Three electrons on a ring with a sideways force

Three electrons (ħ = m = 1) move in the continuum on a ring of circumference 16, with −8 ≤ x ≤ 8, in the potential v(x) = −2 cos(πx/8). They have the softened Coulomb repulsion w(r) = 2/√(r² + 1) along the chord r = (16/π)|sin(πΔx/16)|. E is the lowest doublet without flux. What does a flux Φ of half a quantum do?

Bounds, including those on w and one-electron levels, are rounded outwards (lower ones down, upper ones up). Gaps come from the printed numbers.

The lowest one-electron levels are:
Φ | orbital | free wavenumber | energy to first order in v | certified at least
0 | 1 | 0 | 0 + 0 | −1.728
0 | 2, 3 | ±(1/8)π | 0.077 + 0 ± 0 | −1.192, −0.678
0 | 4, 5 | ±(1/4)π | 0.308 + 0 ± 0 | −0.186, 0.281
½ | 1, 2 | ±(1/16)π | 0.019 + 0 ± 1.000 | −1.728, −1.192
½ | 3, 4 | ±(3/16)π | 0.173 + 0 ± 0 | −0.678, −0.186
Dropping w gives E ≥ −2 × 1.728 − 1.192 = −4.648, and w ≥ w(16/π) ≥ 0.385 for each of three pairs raises that to −3.493.

A preliminary trial state gives E ≤ −1.48. Bazley's inequality w ≥ P[P(w + c)⁻¹P]⁻¹P − c holds for any projection P and shift c > 0. If P keeps the orbital products with energy under the cutoff −1.48 + 3c, all others stay at or above −1.48, and a finite matrix gives the bound. Projected singly, the pairs in the orbitals (1,1,2), even or odd under exchange, would trade means for harmonic means:
pair | number | ⟨w⟩ | 1/⟨1/(w + 0.2)⟩ − 0.2
(1,1) even | 1 | 1.438 | 1.313
(1,2) odd | 1.5 | 1.184 − 0.244 ≈ 0.940 | 0.867
(1,2) even | 0.5 | 1.184 + 0.244 ≈ 1.428 | 1.300
First order is about −4.648 + 1.438 + 1.5 × 0.940 + 0.5 × 1.428 ≈ −1.086. The cutoff −0.88 keeps 60 doublets and gives −1.493. The best trial state's main configurations in the first eight orbitals have these uncertified weights.
orbitals | energy | in that matrix's lowest state | in the best trial state
(1,1,2) | −2 × 1.728 − 1.192 = −4.648 | 0.6500 | 0.6454
(1,2,3) | −1.728 − 1.192 − 0.678 = −3.598 | 0.2034 | 0.2053
(1,1,4) | −2 × 1.728 − 0.186 = −3.642 | 0.1156 | 0.1163
(1,3,4) | −1.728 − 0.678 − 0.186 = −2.592 | 0.0165 | 0.0168
(1,2,5) | −1.728 − 1.192 + 0.281 = −2.639 | 0.0042 | 0.0042
(2,3,3) | −1.192 − 2 × 0.678 = −2.548 | 0.0032 | 0.0033
(2,2,4) | −2 × 1.192 − 0.186 = −2.570 | 0.0029 | 0.0030
all others | – | 0.0042 | 0.0057

Rayleigh–Ritz gives upper bounds, and gaps are relative to w's effect, 3.16.
c | cutoff | states | lower | upper | gap | time
0.2 | −0.88 | 60 | −1.4922 | −1.4878 | 0.14% | 30 ms
0.7 | 0.62 | 154 | −1.49039 | −1.48948 | 0.029% | 40 ms
1.5 | 3.02 | 432 | −1.48991 | −1.48971 | 0.0063% | 0.11 s
3 | 7.52 | 1396 | −1.489791 | −1.489764 | 0.00085% | 1.0 s
At the fixed cutoff 3.02, c = 0.075 gives −1.49015, c = 0.75 gives −1.48999, c = 1.5 gives −1.48991 and c = 1.65 gives only the omitted states' 3.02 − 3 × 1.65 = −1.93. Altogether −1.489791 ≤ E ≤ −1.489764.

The same method encloses the other states.
state | bound without w | main orbitals and weight | lower | upper | minus E
lowest quartet at Φ = 0 | −3.598 | (1,2,3), 82% | −1.1273835 | −1.1273779 | [0.3623805, 0.3624131]
lowest doublet at Φ = ½ | −4.648 | (1,1,2), 65% | −1.489791 | −1.489764 | [−0.000027, 0.000027]
lowest quartet at Φ = ½ | −3.598 | (1,2,3), 82% | −1.1273826 | −1.1273771 | [0.3623814, 0.3624139]
These enclosures do not resolve the ground state's shift. The ground state is a doublet at both fluxes.

Other repulsions give:
w | ground state at Φ = 0 | at Φ = ½ | shift
0.2/√(r² + 1) | doublet [−4.29413, −4.29409] | doublet [−4.29413, −4.29409] | [−0.00004, 0.00004]
0.5/√(r² + 1) | doublet [−3.78067, −3.78056] | doublet [−3.78067, −3.78056] | [−0.00011, 0.00011]
1/√(r² + 1) | doublet [−2.96568, −2.96552] | doublet [−2.96569, −2.96552] | [−0.00017, 0.00016]
3/√(r² + 1) | doublet [−0.20696, −0.20690] | doublet [−0.20696, −0.20690] | [−0.00006, 0.00006]